Cutting an acyclic C₁₂H₁₄ dication into fragments: lower bounds in the extended Hubbard model

The neutral parent is C₁₂H₁₄, with the SMILES [CH2]C=CC(=C)C(=C)C(C=C)=C[CH2]. Its 12 carbons, numbered in that order, have one π orbital each, and the 11 bonds are 1–2–3–4–5, 6–7, 8–9–10, 11–12, 4–6, 6–8 and 8–11. The Hamiltonian is H = −t Σ hᵢⱼ + U Σ nᵢ↑nᵢ↓ + V Σ (nᵢ − 1)(nⱼ − 1), where hᵢⱼ = Σσ (c†ᵢσ cⱼσ + h.c.) hops along a bond. Here t = 1, U = 12 and V = 1.5 on the bonds, so energies are in units of t.

We bound E₀, the lowest energy of this finite lattice model with 10 π electrons, using interacting pieces of at most six atoms.

Bounds are rounded outwards (lower ones down, upper ones up, after a tiny safety margin that can shift even round values). Gaps and percentages come from the printed numbers.

From above, the best determinant found, with Sᶻ = 1, gives −4.278 and a Lanczos vector of spin 0 over 627,264 determinants gives E₀ ≤ −6.027, with a hopping energy of −8.03. For a lower bound, put xᵢ = nᵢ − 1 and qᵢ = xᵢ²/2. Since Σxᵢ = −2, the on-site terms equal 12Σqᵢ − 12, and any multiple μ(Σxᵢ + 2) can be subtracted. If H is cut into pieces, E₀ is at least the sum of their lowest eigenvalues, each taken over all electron numbers N and spins S (Anderson's bound).

Start with the bonds. Each term is shared equally among those of the 11 pieces that contain it. Here μ = −5.4, which leaves a constant of −1.2. Like pieces share a row.

piece | how many | N, S | energy ≥
−h₁₂ + 12q₁ + 6q₂ + 5.4x₁ + 2.7x₂ + 1.5x₁x₂ | 3 | 1, 1/2 | −0.562
−h₂₃ + 6(q₂ + q₃) + 2.7(x₂ + x₃) + 1.5x₂x₃ | 1 | 2, 0 | −0.761
−h₃₄ + 6q₃ + 4q₄ + 2.7x₃ + 1.8x₄ + 1.5x₃x₄ | 3 | 2, 0 | −0.940
−h₄₅ + 4q₄ + 12q₅ + 1.8x₄ + 5.4x₅ + 1.5x₄x₅ | 2 | 2, 0 | −0.735
−h₄₆ + 4(q₄ + q₆) + 1.8(x₄ + x₆) + 1.5x₄x₆ | 2 | 2, 0 | −1.109

So E₀ ≥ −1.2 − 3×0.562 − 0.761 − 3×0.940 − 2×0.735 − 2×1.109 = −10.155. The pieces' ground states disagree: ⟨q₂⟩ is 0.063 in {2, 3} but 0.287 in {1, 2} (the symmetry-averaged trial state has 0.119). Moving a little of a term to the piece where it contributes the higher energy raises the sum.

The next table tunes the shares, then adds a free-electron piece that spans the whole graph (its minimum is −Σ|one-electron levels|), and then lets overlapping pieces trade terms Sᵢ·Sⱼ, xᵢxⱼ and longer hops that cancel in the sum. Each entry has its own tuned μ. A piece that lies inside a larger one is dropped.

pieces | how many | atoms in each | equal | tuned | free piece | trades | gap/hopping energy | seconds
bonds | 11 | 2 | −10.149 | −9.932 | −9.216 | −9.216 | 40% | 2.1
stars (an atom and its neighbours) | 7 | 3–4 | −7.672 | −6.726 | −6.726 | −6.719 | 8.6% | 4.5
connected triples | 13 | 3 | −8.477 | −7.482 | −7.482 | −7.387 | 17% | 4.7
connected sets of four | 18 | 4 | −8.257 | −6.614 | −6.614 | −6.574 | 6.8% | 20
bonds with all their neighbours | 6 | 4–6 | −7.642 | −6.355 | −6.355 | −6.281 | 3.2% | 31

For the bonds with all their neighbours, the three steps remove 80%, 0% and 5% of the equal shares' gap.

Here is a whole certificate on the bonds with all their neighbours, with the shares from the column “tuned” rounded. Here μ = −4.8, which leaves a constant of −2.4. Copies are images under the symmetry (9↔11, 10↔12). A piece's slack is its mean in the symmetry-averaged trial state less its bound.

piece | copies | N, S | energy ≥ | slack
−(h₁₂ + h₂₃) − 0.34h₃₄ + 12q₁ + 11.99q₂ + 8.22q₃ + 0.88q₄ + 4.8(x₁ + x₂) + 3.17x₃ + 0.23x₄ + 1.5(x₁x₂ + x₂x₃) − 0.14x₃x₄ | 1 | 3, 1/2 | −0.769 | 0.040
0.01q₂ + 0.03(q₃ + q₄) + 0.04q₅ + 0.01(x₃ + x₄ + x₅) + 0.01x₃x₄ | 1 | 4, several spins | −0.001 | 0.007
−0.66h₃₄ − h₄₅ − 0.96h₄₆ − 0.92h₆₇ − 0.54h₆₈ + 3.75q₃ + 11.02q₄ + 11.96q₅ + 10.03q₆ + 10.99q₇ + 1.4q₈ + 1.62x₃ + 4.53x₄ + 4.79x₅ + 4.07x₆ + 4.39x₇ + 0.66x₈ + 1.63x₃x₄ + 1.5x₄x₅ + 1.47x₄x₆ + 1.4x₆x₇ + 0.45x₆x₈ | 1 | 4, 0 | −1.539 | 0.138
−0.04h₄₆ − 0.08(h₆₇ + h₆₈) − 0.03(h₈₉ + h₈,₁₁) + 0.07q₄ + 0.87q₆ + 1.01q₇ + 0.68q₈ + 0.15(q₉ + q₁₁) + 0.03x₄ + 0.37x₆ + 0.41x₇ + 0.3x₈ + 0.07(x₉ + x₁₁) + 0.03x₄x₆ + 0.1(x₆x₇ + x₈x₉ + x₈x₁₁) + 0.13x₆x₈ | 1 | 5, 1/2 | −0.113 | 0.018
−0.19h₆₈ − 0.76h₈₉ − 0.21h₈,₁₁ − h₉,₁₀ + 0.55q₆ + 4.96q₈ + 10.83q₉ + 12q₁₀ + 1.02q₁₁ + 0.18x₆ + 1.92x₈ + 4.37x₉ + 4.8x₁₀ + 0.36x₁₁ + 0.46x₆x₈ + 0.6x₈x₉ + 0.8x₈x₁₁ + 1.5x₉x₁₀ | 2 | 4, 0 | −0.775 | 0.071

So E₀ ≥ −2.4 − 0.769 − 0.001 − 1.539 − 0.113 − 2×0.775 = −6.372. The slacks of all copies add up to 0.345, which is this certificate's gap, and 41% of that lies in the piece on {6, 8, 9, 10, 11} and its image. The best entry in the table of all the cuts gives −6.281 ≤ E₀ ≤ −6.027.